A moment bootstrap for the extended Hubbard model on the martini lattice at n = 1/2

Spin-½ electrons move on an infinite two-dimensional lattice with sites A, B, C and D in each cell. Each cell's bonds, with the far end's cell offset in brackets, are of two types:
  α (spokes): A–B, C–A(1,0), D–A(0,1)
  β (triangles): B–C, B–D, C–D
Each site has three bonds.

  H = Σ_bonds [−t T_ij + V n_i n_j] + Σ_sites U d_i,

with T_ij = Σ_σ (c†_iσ c_jσ + h.c.), n_i = n_i↑ + n_i↓ and d_i = n_i↑ n_i↓. Here t = 1, V = 0.5 and U = 1. There are n = 1/2 electrons per site, or 2 per cell, and e is the ground-state energy per site. Which families of operators raise the lower bound on e most?

Bounds on e are rounded outwards (lower ones down, upper ones up), and a tiny safety margin can shift even round values. Gaps and percentages come from the rounded bounds.

For any operators O_a, the matrix ⟨O_a† O_b⟩ is positive semidefinite. The expectation values (moments) of a ground state averaged over the symmetries of H obey this. So the least energy of all symmetric moments that do, and that have the given density, is a lower bound, which a sum of squares certifies. Sites are named by position, so B10 is site B of cell (1,0). The equations of motion
  [c↑(A11), H] = −[c↑(C01) + c↑(D10) + c↑(B11)] + n↓(A11) c↑(A11) + 0.5 [n(C01) + n(D10) + n(B11)] c↑(A11),
  [c↑(B00), H] = −[c↑(A00) + c↑(C00) + c↑(D00)] + n↓(B00) c↑(B00) + 0.5 [n(A00) + n(C00) + n(D00)] c↑(B00)
suggest which O to try.

Positive density matrices on single bonds, kept throughout, give e ≥ −1.5001. At that optimum the amplitudes g = ⟨c†_i↑ c_j↑⟩ around site A have Σg² = 3 × 0.250² ≈ 0.188, about at Pauli's limit ⟨n↑⟩(1 − ⟨n↑⟩) = 0.250 × 0.750 ≈ 0.188. Operators are taken from windows: those of radius 0 to 2, counted in bonds, around the sites A00 B00 hold 2, 6 and 12 sites. Taking as O every c_i and c†_i in the largest window gives −1.2528. That optimum has Σg² = 3 × 0.187² ≈ 0.105. The site is empty, spin up, spin down or doubly occupied with probabilities 0.500, 0.250, 0.250 and 0, for which Cauchy–Schwarz allows 0.250(√0.500 + √0)² ≈ 0.125. Adding b_iσ = (2n_i,−σ − 1)c_iσ gives −1.1617. With windows of radius 0, 1 and 2 this bound is −1.5001, −1.2092 and −1.1617.

Upper bounds come from trial states. Uncorrelated sites, filled at random so as to minimize just the on-site terms, have energy 0.1875. A Hartree–Fock state with no appreciable local spins and about equal densities on equivalent sites gives e ≤ −1.0481. Separate strips holding 17/18 of the bonds, in matrix-product states of bond dimension 50, give e ≤ −1.0163. A gap is the distance from a lower bound to −1.0481, relative to the energy 0.1875 + 1.0481 = 1.2356 gained over the uncorrelated sites.

Each round now tries every remaining family and keeps the best. One-site operators fill the window of radius 2, and the others that of radius 1, which has 6 bonds. Here a pair i, j is a bond; a triple i, j, k is any three connected sites; l is two bonds from i; ñ_i = n_i − 1; S is the spin. Adjoints and all spin components are included. The 3-site ρ is the density matrix of the sites B00 C00 D00, A00 B00 C00 and C01 D10 A11. A ground state also has ⟨[H, O]⟩ = 0, which is tried for number-conserving O of low degree whose equation needs no new moments. Each entry is the rise of the rounded lower bound, in percent of the distance 0.1136 from −1.1617 to the upper bound, and 0 stands for anything under 0.05.
family | new moments at first | round 1 | round 2 | round 3 | round 4 | round 5 | round 6
{n_i, n_i², S_i, c†_i c_j} | 139 | 32.0 | 4.1 | 1.0 | 0 | 0 | 0
{c_i c_i, c_i c_j} | 45 | 15.1 | 0.1 | 0.5 | 0.1 | 0 | 0
ñ_i c_j | 96 | 54.0 | kept | kept | kept | kept | kept
S_i c_j | 110 | 23.4 | 6.4 | 3.3 | kept | kept | kept
c†_i c_j c_j | 96 | 3.5 | 1.1 | 1.9 | 0.5 | kept | kept
S_i S_j | 16 | 0 | 0 | 0 | 0 | 0 | 0
S_i b_j | 110 | 10.4 | 0.8 | 1.1 | 0.2 | 0 | 0
ñ_i b_j | 96 | 47.3 | 1.8 | 1.3 | 0.3 | 0.1 | 0.1
c†_i c_j c_k | 402 | 3.1 | 9.2 | kept | kept | kept | kept
S_i c_l | 101 | 0.1 | 0.1 | 1.0 | 0.4 | 0.3 | kept
S_i S_l | 15 | 0 | 0 | 0 | 0 | 0 | 0
3-site ρ | 141 | 30.6 | 6.1 | 1.5 | 0.1 | 0 | 0
⟨[H, O]⟩ = 0 | 0 | no equations | 0.2 | 0.4 | 0.2 | 0.1 | 0.1
Once ñ_i c_j is in, the gain from c†_i c_j c_k grows from 3.1% to 9.2%. Once c†_i c_j c_k is in, the gain from S_i c_l grows from 0.1% to 1.0%. Most of what ñ_i b_j offered in round 1 is also supplied by ñ_i c_j. Most of what {n_i, n_i², S_i, c†_i c_j} offered in round 1 is also supplied by ñ_i c_j.

In the ladder each row adds to those above it. The last columns are some uncertified means at one optimum. Sums and limits use their unrounded values.
added | moments | largest matrix | seconds for this solve alone | lower bound | gap | T_ij on α | n_i n_j on α | T_ij on β | n_i n_j on β | S_i·S_j on β | Σg² | its Cauchy–Schwarz limit
bonds only | 22 | 4 | <0.1 | −1.5001 | 37% | 1.000 | 0.000 | 1.000 | 0.000 | 0.000 | 0.188 | 0.125
c_i | 35 | 12 | <0.1 | −1.2528 | 17% | 0.748 | 0.000 | 0.923 | 0.000 | 0.000 | 0.105 | 0.125
b_i | 70 | 24 | <0.1 | −1.1617 | 9.2% | 0.724 | 0.036 | 0.926 | 0.065 | −0.049 | 0.098 | 0.169
ñ_i c_j | 166 | 36 | 0.1 | −1.1004 | 4.2% | 0.674 | 0.098 | 0.986 | 0.147 | −0.101 | 0.085 | 0.162
c†_i c_j c_k | 649 | 72 | 0.9 | −1.0900 | 3.4% | 0.670 | 0.130 | 0.994 | 0.153 | −0.101 | 0.084 | 0.160
S_i c_j | 834 | 84 | 2 | −1.0863 | 3.1% | 0.668 | 0.136 | 0.999 | 0.157 | −0.096 | 0.084 | 0.159
c†_i c_j c_j | 1008 | 96 | 2 | −1.0857 | 3.0% | 0.667 | 0.137 | 1.000 | 0.157 | −0.096 | 0.083 | 0.159
S_i c_l | 1198 | 106 | 3 | −1.0854 | 3.0% | 0.666 | 0.137 | 1.001 | 0.157 | −0.097 | 0.083 | 0.159
⟨[H, O]⟩ = 0 | 1198 | 106 | 4 | −1.0853 | 3.0% | 0.661 | 0.136 | 1.007 | 0.158 | −0.098 | 0.082 | 0.157
all the others at once | 2032 | 130 | 9 | −1.0851 | 3.0% | 0.660 | 0.137 | 1.007 | 0.158 | −0.098 | 0.082 | 0.157

From the bound −1.0853 after round 6, leaving out c_i costs 0.0469; ñ_i c_j costs 0.0066; c†_i c_j c_k costs 0.0061; S_i c_j costs 0.0016; b_i costs 0.0006; c†_i c_j c_j costs 0.0005; S_i c_l costs 0.0003; ⟨[H, O]⟩ = 0 costs 0.0001.

The gap 0.0370 of the best bound splits among the terms of H by the difference of their uncertified means:
term | coefficient per site | mean in the bound | in the best trial state | part of the gap
d_i on A | 0.25 | 0.0312 | 0.0252 | −0.0015
d_i on B, C and D | 0.75 | 0.0627 | 0.0787 | 0.0120
T_ij on α bonds | −0.75 | 0.6602 | 0.5598 | 0.0753
n_i n_j on α bonds | 0.375 | 0.1368 | 0.1388 | 0.0008
T_ij on β bonds | −0.75 | 1.0071 | 1.0787 | −0.0537
n_i n_j on β bonds | 0.375 | 0.1582 | 0.1692 | 0.0041

Result: −1.0851 ≤ e ≤ −1.0481, a gap of 3.0%.